Zero-point isotope shift between ⁹Be¹²¹Sb and ⁹Be¹²³Sb

The ⁴Σ⁻ state of ⁹Be¹²¹Sb, not rotating and with electron spin ignored, is modelled in cm⁻¹ on the whole line by

H = −4.522428 d²/dx² + V, V = 10780y² + 1300y³ − 400y⁴ − 1300y⁵, y = 1 − e⁻ˣ < 1.

Here x = 1.5(r − 2.405) for a bond length r in Å, and the reduced mass 8.387014 u gives the kinetic coefficient K = 4.522428. V was fitted to B3LYP/def2-TZVPP energies from 2.08 to 3.00 Å (rms error 3 cm⁻¹ about its unrounded minimum) and made to keep a single well outside that range; the rounded numbers define H.

For ⁹Be¹²³Sb (reduced mass 8.396494 u) V is the same and K = 4.517322. With E(K) the lowest eigenvalue, bound Δ = E(4.522428) − E(4.517322), and the rms spread of r in ⁹Be¹²¹Sb. All claims are about this model, not about experiment.

Bounds, including derived ones and any figure marked "at least", are rounded outwards (lower ones down, upper ones up). Percentages of Δ come from the printed bounds, and ⟨V⟩ is the printed upper bound less the kinetic energy.

Sturm's theorem gives V ≥ 10165(y + 0.00153)² − 0.4, a Morse curve, so at each K used below

E(K) ≥ 1.00153√(10165K) − K/4 − 0.4.

This is 213.20 for ⁹Be¹²¹Sb and 213.08 for ⁹Be¹²³Sb. The state exp(−px − be⁻ˣ) has kinetic energy Kp/2. For ⁹Be¹²¹Sb, p = 48.29 and b = 48.7 give 109.1940 and ⟨V⟩ ≈ 110.4581, so E ≤ 219.6521, with energy variance 9.368. For ⁹Be¹²³Sb, p = 48.39 and b = 48.8 give 109.2966 and ⟨V⟩ ≈ 110.2322, so E ≤ 219.5288, with energy variance 9.666. From V ≥ 10200(y + 0.003)² − 2, the next levels are at least 634 and 633.7. Temple's inequality subtracts 9.368/414.35 and 9.666/414.17, leaving the lower bounds 219.6294 and 219.5054.

Subtracting gives −7 ≤ Δ ≤ 7 with the Morse bound, which does not even fix the sign. But H is linear in K, so E(K) is concave, and the slope Δ/0.005106 lies between those of chords reaching a distance h further out on either side, to fictitious masses. Errors in E are then multiplied by 0.005106/h, while curvature costs more as h grows. With h = 2, the Morse formula gives E(6.522428) ≥ 255.85 and E(2.517322) ≥ 159.17, so

(255.85 − 219.6521)/2 ≤ Δ/0.005106 ≤ (219.5288 − 159.17)/2, or 0.092 ≤ Δ ≤ 0.155.

The table repeats this with three grades of bound on E, each also calculated at the fictitious masses. The last multiplies the trial state by a sextic in y (4 ms per mass), which gives [219.6451184, 219.6451189] and [219.5217331, 219.5217336] for the two real ones.

Δ from | Morse | Temple | Temple, 7 functions
subtraction | [−7, 7] | [0.100, 0.147] | [0.1233848, 0.1233858]
h = 2 | [0.092, 0.155] | [0.111, 0.142] | [0.111, 0.142]
h = 0.7 | [0.06, 0.18] | [0.118, 0.129] | [0.1188, 0.1287]
h = 0.2 | [−0.05, 0.29] | [0.1213, 0.1255] | [0.1220, 0.1249]
h = 0.05 | [−0.6, 0.8] | [0.1206, 0.1261] | [0.12300, 0.12377]
h = 0.009 | [−3.6, 3.8] | [0.110, 0.137] | [0.12328, 0.12349]

With the Morse bound, chords at h = 2 narrow the width from 11300% of Δ to 51%. With Temple's, chords at h = 0.2 narrow the width from 38% of Δ to 3.4%. With 7 functions, subtraction (0.00081% of Δ) beats the best chords (0.17%, at h = 0.009). The table's best ends give 0.1233848 ≤ Δ ≤ 0.1233858 cm⁻¹. The harmonic rule √10780·(√4.522428 − √4.517322) = 0.1246801 is too high by at least 0.0012; less the Morse term 0.005106/4 it is 0.1234036, too high by at least 1.7×10⁻⁵.

The slope dE/dK is ⟨−d²/dx²⟩. Chords to K = 4.522428 ± 0.005, with 11 functions, put it between 24.1511 and 24.1647, so Heisenberg's inequality gives Var x ≥ 1/(4·24.1647). In the other direction, the sum rule Σₙ(Eₙ − E₀)|x₀ₙ|² = 4.522428 gives Var x ≤ 4.522428/(E₁ − E₀). From V ≥ 10270(y + 0.005)² − 5, E₂ ≥ 1049, and Lehmann's method with 10 functions proves E₁ − E₀ ≥ 433.408. Dividing by the scale 1.5 Å⁻¹, the rms spread of r in ⁹Be¹²¹Sb lies in [6.780, 6.810] pm. A grid solution has 6.796 pm, with 0.83% of the sum rule beyond n = 1 (both uncertified). The harmonic value 6.7466 pm is too low by at least 0.033 pm.

Gaps and ratios use the printed bounds unless stated. Intermediate decimals and uncertified values are each rounded from full precision.